Lower bounds from smaller clusters, for charges (−1, −1, −1, +2, +2) of masses (10, 5, 2, 1, 1) in a plane

Five point charges move in a continuous plane, with H = Σ pᵢ²/2mᵢ + Σᵢ<ⱼ qᵢqⱼ/rᵢⱼ and ħ = 1. Particles 1 to 5 have charges −1, −1, −1, +2, +2 and masses 10, 5, 2, 1, 1. E is the bottom of the spectrum, at zero total momentum, with identical particles symmetric in space. Labels such as 14 name groups of particles. Bound E by splitting H.

Bounds are rounded outwards (lower ones down, upper ones up). Gaps, and percentages of them, come from the printed numbers.

If H is split into pieces, E is at least the sum of their ground energies. An attraction −g/r with kinetic energy νk²/2, where the momentum k is conjugate to the separation, has the ground energy −2g²/ν. An isolated pair has ν = 1/mᵢ + 1/mⱼ:
attracting pairs | g | ν | energy alone
14, 15 | 2 | 1.1 | −80/11
24, 25 | 2 | 1.2 | −20/3
34, 35 | 2 | 1.5 | −16/3

Drop the repulsions (12, 13, 23, 45) and divide each particle's kinetic energy equally among its attractions. Rounded down, the pairs get ν₁₄ = ν₁₅ = 0.3833; ν₂₄ = ν₂₅ = 13/30; ν₃₄ = ν₃₅ = 7/12, so E ≥ −2[2 × 4/0.3833 + 2 × 4/(13/30) + 2 × 4/(7/12)] ≥ −106.095. Better, particle 1 gives 0.5 to 14 and 0.5 to 15; 2 gives 0.5 to 24 and 0.5 to 25; 3 gives 0.5 to 34 and 0.5 to 35; 4 gives 0.42 to 14, 0.37 to 24 and 0.21 to 34; 5 gives 0.42 to 15, 0.37 to 25 and 0.21 to 35. Then ν₁₄ = ν₁₅ = ν₂₄ = ν₂₅ = 0.47; ν₃₄ = ν₃₅ = 0.46, and E ≥ −2[4 × 4/0.47 + 2 × 4/0.46] ≥ −102.868.

At zero total momentum p₁ can be eliminated, and any combination Σcₙpₙ with cⱼ − cᵢ = 1 (and c₁ = 0) is conjugate to the separation of i and j. A semidefinite program picks
k₁₄ = 0.302p₂ + 0.322p₃ + p₄ + 0.192p₅, ν₁₄ = 0.636
k₁₅ = 0.302p₂ + 0.322p₃ + 0.192p₄ + p₅, ν₁₅ = 0.636
k₂₄ = −0.37p₂ + 0.032p₃ + 0.63p₄ − 0.099p₅, ν₂₄ = 0.669
k₂₅ = −0.37p₂ + 0.032p₃ − 0.099p₄ + 0.63p₅, ν₂₅ = 0.669
k₃₄ = 0.01p₂ − 0.547p₃ + 0.453p₄ − 0.087p₅, ν₃₄ = 0.777
k₃₅ = 0.01p₂ − 0.547p₃ − 0.087p₄ + 0.453p₅, ν₃₅ = 0.777
To three decimals, Σνk² is 0.299p₂² + 0.598p₃² + 1.097p₄² + 1.097p₅² + 0.199p₂·p₃ + 0.201p₂·p₄ + 0.201p₂·p₅ + 0.2p₃·p₄ + 0.2p₃·p₅ + 0.199p₄·p₅, and twice the kinetic energy is 0.3p₂² + 0.6p₃² + 1.1p₄² + 1.1p₅² + 0.2p₂·p₃ + 0.2p₂·p₄ + 0.2p₂·p₅ + 0.2p₃·p₄ + 0.2p₃·p₅ + 0.2p₄·p₅. Unrounded, the latter minus the former is positive semidefinite. So E ≥ −2[2 × 4/0.636 + 2 × 4/0.669 + 2 × 4/0.777] ≥ −69.666.

A triple can also keep part of a repulsion. Each takes a positive part of the kinetic form, which fixes its three ν (rounded here, with their shares of the isolated values; the rest of each is spent in triples that lack that pair). Its energy is at least inf (hφ)/φ for its Hamiltonian h and any φ > 0 (Barta). Here log φ is a polynomial of 255 terms in compactified distances, and Bernstein expansions verify the infimum. With optimized shares:
145: potential −1.1/r₁₄ − 1.1/r₁₅ + 1.36/r₄₅, with ν₁₄ = 0.3924 (36%), ν₁₅ = 0.3924 (36%), ν₄₅ = 0.3073 (15%). Its pair 14 alone would have −6.167, and the triple is above −6.2981.
245: potential −1.08/r₂₄ − 1.08/r₂₅ + 1.4/r₄₅, with ν₂₄ = 0.4158 (35%), ν₂₅ = 0.4158 (35%), ν₄₅ = 0.1695 (8.5%). Its pair 24 alone would have −5.610, and the triple is above −5.6926.
345: potential −0.94/r₃₄ − 0.94/r₃₅ + 1.24/r₄₅, with ν₃₄ = 0.4823 (32%), ν₃₅ = 0.4823 (32%), ν₄₅ = 0.0555 (2.8%). Its pair 34 alone would have −3.664, and the triple is above −3.8434.
124 (and likewise 125): potential −0.52/r₁₄ − 0.56/r₂₄ + 0.5/r₁₂, with ν₁₄ = 0.2707 (25%), ν₂₄ = 0.3025 (25%), ν₁₂ = 0.0110 (3.7%). Its pair 24 alone would have −2.073, and the triple is above −2.9851, by a smaller φ of 71 terms.
134 (and likewise 135): potential −0.38/r₁₄ − 0.56/r₃₄ + 0.5/r₁₃, with ν₁₄ = 0.1839 (17%), ν₃₄ = 0.3147 (21%), ν₁₃ = 0.0341 (5.7%). Its pair 34 alone would have −1.993, and the triple is above −2.1749.
234 (and likewise 235): potential −0.36/r₂₄ − 0.5/r₃₄ + 0.5/r₂₃, with ν₂₄ = 0.1725 (14%), ν₃₄ = 0.2728 (18%), ν₂₃ = 0.0285 (4.1%). Its pair 34 alone would have −1.833, and the triple is above −1.9247.
So E ≥ −6.2981 − 5.6926 − 3.8434 − 2 × 2.9851 − 2 × 2.1749 − 2 × 1.9247 ≥ −30.004.

From above, 300 correlated Gaussians give E ≤ −20.101, in ball arithmetic. Relative to that energy:
pieces | E ≥ | gap | seconds
pairs, equal shares | −106.095 | 428% | –
pairs, tuned shares | −102.868 | 412% | –
pairs, mixed momenta | −69.666 | 247% | 0.03
triples | −30.004 | 49% | 340
Thus −30.004 ≤ E ≤ −20.101, from the row for triples. Triples close 80% of the gap that pairs leave.

The rest is uncertified. The triples' own trial energies add up to −29.272, so up to about 7.4% of their gap comes from bounding them, and the rest from the splitting. With the repulsions dropped, the best triples would give about −65.6. In the Gaussian state the repulsion is 4.38 (12), 3.72 (13), 3.53 (23) and 12.0 (45), or 48% of the pairs' gap of 49.565. Each triple's mean in that state exceeds its bound. The last column is the loss, relative to |E|, of the best splitting without that triple and its copies.
triple | mean | excess, over all copies | loss without it
145 | −4.7094 | 1.5887 | 13%
245 | −4.1010 | 1.5916 | 13%
345 | −2.4948 | 1.3486 | 11%
124 (×2) | −1.8948 | 2.1806 | 20%
134 (×2) | −1.3717 | 1.6064 | 16%
234 (×2) | −1.1315 | 1.5864 | 15%

The relaxations' optimal ⟨1/r⟩, beside the Gaussian state's:
pairs | coupling | pairs' optimum | triples' optimum | Gaussians
12 | +1 | dropped | 3.4 | 4.38
13 | +1 | dropped | 2.8 | 3.72
14, 15 | −2 | 12.6 | 6.9 | 5.87
23 | +1 | dropped | 2.6 | 3.53
24, 25 | −2 | 12.0 | 6.5 | 5.51
34, 35 | −2 | 10.3 | 5.4 | 4.58
45 | +4 | dropped | 2.1 | 3.00